Be³⁺ in a spherical cavity with a screening cloud and a Robin wall: Temple and Lehmann bounds

In atomic units, H = −½∇² − 4/r + 24 − 128r² acts in the 3D continuum region r < 0.25, with ∂ψ/∂r = ½ψ at r = 0.25. The terms after the first two are the potential of a uniform cloud of charge −4 that fills the ball. Enclose E, the lowest level with ℓ = 0. Levels are counted within that sector.

Bounds, including intermediate ones, are rounded outwards (lower ones down, upper ones up). Gaps and percentages come from the printed numbers.

If E < ρ ≤ E₂, the second level, then (H − E)(H − ρ) ≥ 0. That gives Temple's E ≥ ⟨H⟩ − variance/(ρ − ⟨H⟩) whenever ⟨H⟩ < ρ. A polynomial with one node whose local energy Hψ/ψ is proved to exceed 133 shows that E₂ does too. Take ρ = 133.

Put r = 0.25x and write the radial function as f(x). On 0 < x < 1,
  Hf = [−8x f″ − 16f′ − (16 − 24x + 8x³)f]/x.
The measure is x² dx, and f needs f′(1) = (1/8)f(1). The first three basis functions are
  f₁ = 7 + x,  Hf₁ = −128/x + 152 + 24x − 56x² − 8x³
  f₂ = 15x − 7x²,  Hf₂ = −240/x + 96 + 472x − 168x² − 120x³ + 56x⁴
  f₃ = 23x² − 15x³,  Hf₃ = −1104 + 1072x + 792x² − 360x³ − 184x⁴ + 120x⁵
i, j | ⟨fᵢ, fⱼ⟩ | ⟨fᵢ, Hfⱼ⟩ | ⟨Hfᵢ, Hfⱼ⟩
1, 1 | 601/30 | −15688/105 | 300400/63
1, 2 | 1097/60 | −3813/35 | 2830936/315
2, 2 | 17 | −10006/315 | 22274368/1155
1, 3 | 1721/105 | −8494/105 | 26459456/3465
2, 3 | 867/56 | 5234/315 | 7183576/385
3, 3 | 401/28 | 326464/3465 | 439764944/15015

Alone, f₁ has ⟨H⟩ = −31376/4207 ≈ −7.46 and variance 182.4. Subtracting 182.4/140.5 ≈ 1.30 gives E ≥ −8.76.
The 2×2 secular equation ε² − 128.429ε − 1133.01 ≈ 0 has roots −8.2873 and 136.72 (rounded up), so E ≤ −8.2873. Lehmann's vector, which maximizes the Temple bound, is near
  f = 11f₁ − 6f₂ = 77 − 79x + 42x²,
  Hf = 32/x + 1096 − 2568x + 392x² + 632x³ − 336x⁴,
with ⟨H⟩ ≈ −7.7761 and variance 75.93. Subtracting 75.93/140.8 ≈ 0.5393 gives E ≥ −8.316.
The 3×3 secular equation ε³ − 607.578ε² + 59569.5ε + 537143 ≈ 0 has roots −8.3041, 134.33 and 481.57 (rounded up), so E ≤ −8.3041. Lehmann's vector is near
  f = 42f₁ − 22f₂ + 3f₃ = 294 − 288x + 223x² − 45x³,
  Hf = −96/x + 960 − 6160x + 3720x² + 1224x³ − 1784x⁴ + 360x⁵,
with ⟨H⟩ ≈ −8.2817 and variance 3.282. Subtracting 3.282/141.3 ≈ 0.0232 gives E ≥ −8.3049.

More polynomials close the gap, which is given relative to Δ = E₂ − E ≈ 142:
functions | Ritz upper | Temple with Ritz's vector | Lehmann lower | gap/Δ | seconds
1 | −7.4 | −8.8 | −8.8 | 0.0099 | 0.002
2 | −8.287 | −8.387 | −8.314 | 1.9e-4 | 0.002
3 | −8.30412 | −8.30714 | −8.30481 | 4.9e-6 | 0.003
4 | −8.304322 | −8.304463 | −8.304403 | 5.7e-7 | 0.005
6 | −8.30432863804 | −8.30432863871 | −8.30432863844 | 2.8e-12 | 0.007

At ρ = 133, raising the lower bound from −8.30481 to −8.30432863844 closes 70% of the 3-function gap.

The sector's lowest level of H + g/r is concave in g, with slope ⟨1/r⟩. Local-energy bounds put it above −2.04 at g = 1, above −14.75 at g = −1 and below −8.30 at g = 0. The two chords give 6.26 ≤ ⟨1/r⟩ ≤ 6.45.